Heat-bath dynamics of the 3-state Potts chain

Each site of an infinite chain has one of the colours a, b, c. A configuration's weight has a factor 4 for each pair of equal neighbours and 2 for each a. At rate 1 each site is redrawn given all the others. Bound the generator's gap Δ in equilibrium.

All bounds are rounded outwards (lower ones down, upper ones up). The percentage width comes from the printed bounds, as does the percentage after “at least”, which is rounded down.

Minus the generator is H = Σhᵢ, with projectors hᵢ = 1 − (conditional average over site i). In each context, with a dot for that site, the odds of a:b:c are
32:1:1 in a·a
8:4:1 in a·b b·a
8:1:4 in a·c c·a
2:16:1 in b·b
1:2:2 in b·c c·b
2:1:16 in c·c

Path coupling gives Δ ≥ κ if a one-site difference between two copies always heals faster, by κ, than it spreads. The difference heals at rate 1, and spreads at the total variation by which it shifts a neighbour's law. When the site beyond is a, b, c, that is:
difference | either side | worst total
a/b | 72/221, 132/247, 27/65 | 264/247
a/c | 72/221, 27/65, 132/247 | 264/247
b/c | 3/13, 42/95, 42/95 | 84/95
So κ = 1 − 264/247 = −17/247, which fails.

H² is H plus anticommutators, and only nearby ones can be negative. They obey {hᵢ,hⱼ} ≥ −c(hᵢ + hⱼ), with c the largest canonical correlation below 1 between the two sites, given the rest. The leading cases, one for each nonzero value:
context | joint weights | c²
a··a | [[256,8,8], [8,4,1], [8,1,4]] | (169x − 9)(48841x − 5184) = 0, x = 0.106
a··b | [[64,32,8], [2,16,1], [2,4,4]] | 0.159
b··b | [[8,4,1], [4,32,2], [1,2,2]] | 0.274
b··c | [[16,2,8], [8,16,16], [2,1,16]] | 0.206
So c ≤ 0.524: H² ≥ (1 − 2c)H has coefficient −0.048 and fails.

The transfer matrix on a, b, c is [[8,1,1], [2,4,1], [2,1,4]]. From (x − 3)(x − 4)(x − 9) = 0 its top eigenvalue is 9, with left vector (4, 1, 1) and right (2, 1, 1). So P(aa) = 32/45, P(ab) = 2/45, P(ac) = 2/45, P(ba) = 2/45, P(bb) = 2/45, P(bc) = 1/90, P(ca) = 2/45, P(cb) = 1/90, P(cc) = 2/45.

Upper bounds. A test function Σₓe^(ikx)uₓ gives Δ ≤ f/S, its Dirichlet form over its variance, per site. Below, [w] is 1 where the string w occurs and 0 elsewhere. For u = [a] at k = 0, f sums probability × rate × |change|² over one direction of each move that contributes: a(b→a)a 8/405 × 16/17 × 1; a(b→a)b 8/405 × 8/13 × 1; a(b→a)c 2/405 × 8/13 × 1; a(c→a)a 8/405 × 16/17 × 1; a(c→a)b 2/405 × 8/13 × 1; a(c→a)c 8/405 × 8/13 × 1; b(b→a)a 8/405 × 8/13 × 1; b(b→a)b 8/405 × 2/19 × 1; b(b→a)c 2/405 × 1/5 × 1; b(c→a)a 2/405 × 8/13 × 1; b(c→a)b 1/810 × 2/19 × 1; b(c→a)c 2/405 × 1/5 × 1; c(b→a)a 2/405 × 8/13 × 1; c(b→a)b 2/405 × 1/5 × 1; c(b→a)c 1/810 × 2/19 × 1; c(c→a)a 8/405 × 8/13 × 1; c(c→a)b 2/405 × 1/5 × 1; c(c→a)c 8/405 × 2/19 × 1. S is the Fourier sum of the covariances at all distances, and both come from unrounded values. The best few distinct bounds from each length of string, with k the best multiple of π/2 or π/3 for each u:
u | mean | covariance at distance 0, 1, … | k | S | f | Δ ≤
[a] | 4/5 | 4/25, 16/225, 64/2025 | 0 | 52/125 | 0.1063 | 0.256
[b] | 1/10 | 9/100, 31/900, 109/8100 | 0 | 51/250 | 0.06585 | 0.323
[a] − [b] | 7/10 | 41/100, 53/300, 23/300 | 0 | 259/250 | 2249/8075 | 0.269
[b] − [c] | 0 | 1/5, 1/15, 1/45 | 0 | 2/5 | 194/1235 | 97/247
[aa] | 32/45 | 416/2025, 256/2025, 0.0562 | 0 | 0.661 | 0.210 | 0.318
[bb] | 2/45 | 86/2025, 4/225, 124/18225 | 0 | 0.1005 | 0.04575 | 0.456
[aaa] | 256/405 | 0.233, 0.162, 0.0999 | 0 | 0.917 | 0.348 | 0.380
[bbb] | 8/405 | 0.0194, 0.00839, 64/18225 | 0 | 0.04761 | 0.02746 | 0.577
Optimizing u on 2, 3, 4, 5 sites (6, 18, 54, 162 parameters, 0.1 s) gives Δ ≤ 0.254, 0.251, 0.250, 0.250 at k = 0.

Lower bounds. Let εₘ be the least nonzero level of m consecutive terms with the worst fixed boundary. Terms more than 1 apart commute, so their products are ≥ 0, and ‖h‖ ≤ 1. Squaring the block and adding its translates, as Knabe did, then gives Δ ≥ (mεₘ − 1)/(m − 1). Gosset and Mozgunov's weights j(m + 1 − j) on the terms give (35/32)(ε₅ − 1/7) at m = 5. A semidefinite program also finds a γ for which H² − γH splits into positive m-term pieces and positive distant products, so Δ ≥ γ.
m | largest matrix | εₘ ≥ | that boundary | Knabe | Gosset–Mozgunov | unknowns in the program | γ | seconds
2 | 9 | 0.4767 | b…b | none | none | 27 | 0.135 | 0.03
3 | 27 | 0.3297 | b…b | none | 0.0412 | 324 | 0.198 | 0.1
4 | 81 | 0.2790 | b…b | 0.0386 | 0.0940 | 3159 | 0.229 | 7
5 | 243 | 0.2605 | b…b | 0.0756 | 0.128 | – | not run | 0.2

So 0.229 ≤ Δ ≤ 0.250, a width of 8.4% of the upper bound. The level ε₅ exceeds Δ by at least 4.2%.